Ground state of 6 logarithmic charges on the half-line x > −6 beside 2 fixed charges

6 classical unit charges move on the half-line x > −6, with the pair energy −ln|x − x′|. Each also has the energy U(x) = (1/2)x − 5 ln|x + 6| − 2 ln|x|, from a uniform field, a charge 5 fixed at −6 and a charge 2 fixed at 0. Find the lowest energy E₀, and how many charges lie on each side of 0.

Bounds, including the cost of any other n, are rounded outwards (lower ones down, upper ones up). Gaps come from the printed bounds.

With the order fixed, and the number n of charges left of 0, every term is convex, so the energy lies above its tangent plane and a stationary point is that sector's minimum. Following Stieltjes, let y = Π(x − x_i). The force on x_i from the other mobile charges is y″/(2y′), and must equal U′ = 1/2 − 5/(x + 6) − 2/x. So (x² + 6x)y″ + (−x² + 8x + 24)y′ vanishes at all 6 zeros of y, and is a multiple of y. The leading power fixes the factor as −6x + λ, with λ still free.

Moving −6xy to the left leaves a tridiagonal eigenvalue problem for λ:
1 ↦ 6x
x ↦ 5x² + 8x + 24
x² ↦ 4x³ + 18x² + 60x
x³ ↦ 3x⁴ + 30x³ + 108x²
x⁴ ↦ 2x⁵ + 44x⁴ + 168x³
x⁵ ↦ x⁶ + 60x⁵ + 240x⁴
x⁶ ↦ 78x⁶ + 324x⁵
The leading minors of λ minus this matrix, by the three-term recursion, are
λ
λ² − 8λ − 144
λ³ − 26λ² − 300λ + 2592
λ⁴ − 56λ³ + 48λ² + 15048λ − 15552
λ⁵ − 100λ⁴ + 2008λ³ + 26040λ² − 526464λ − 622080
λ⁶ − 160λ⁵ + 7528λ⁴ − 67560λ³ − 2111904λ² + 23742720λ + 44789760
λ⁷ − 238λ⁶ + 19684λ⁵ − 622344λ⁴ + 2507184λ³ + 180034272λ² − 1636568064λ − 3292047360

The last has 7 real roots. Each gives a y with a different n, as isolating its zeros in interval arithmetic shows, so every sector is covered. Σx and E use the unrounded zeros.
λ | Σx | zeros | n | E, at least
−15.402 | 93.402 | 3.598, 7.123, 11.365, 16.532, 23.008, 31.776 | 0 | −108.177392
−1.703 | 79.703 | −2.773, 5.411, 9.848, 15.112, 21.648, 30.458 | 1 | −108.1560
13.16 | 64.84 | −3.422, −1.84, 7.819, 13.353, 20.019, 28.911 | 2 | −105.0597
29.936 | 48.064 | −3.851, −2.556, −1.28, 10.88, 17.902, 26.968 | 3 | −98.7849
48.857 | 29.143 | −4.172, −3.07, −1.961, −0.936, 14.874, 24.409 | 4 | −89.0753
69.951 | 8.049 | −4.424, −3.469, −2.491, −1.544, −0.714, 20.692 | 5 | −75.6084
93.201 | −15.201 | −4.627, −3.79, −2.92, −2.053, −1.245, −0.565 | 6 | −57.9750
Each sector attains its E, so −108.177392 ≤ E₀ ≤ −108.177391, with n = 0. Any other n costs at least 0.021 more. For n = 0, y ≈ x⁶ − 93.40x⁵ + 3359x⁴ − 59044x³ + 529100x² − 2259000x + 3520000.

Cluster bounds, for comparison. Averaging over all subsets of m charges, E is 30/(m(m − 1)) times the mean energy of a subset in the weaker field tU, with t = (m − 1)/5. The same equation gives a subset's minimum. The last column is the gap per pair, relative to the unit coupling.
m | t | best positions | minimum | factor | lower bound | gap
2 | 1/5 | 5.893, 25.135 | −7.76779 | 15 | −116.517 | 56%
3 | 2/5 | 4.764, 13.786, 28.083 | −22.47827 | 5 | −112.392 | 28%
4 | 3/5 | 4.195, 10.094, 18.154, 29.783 | −44.13890 | 5/2 | −110.348 | 14%
5 | 4/5 | 3.842, 8.243, 13.81, 20.988, 30.931 | −72.71309 | 3/2 | −109.070 | 6.0%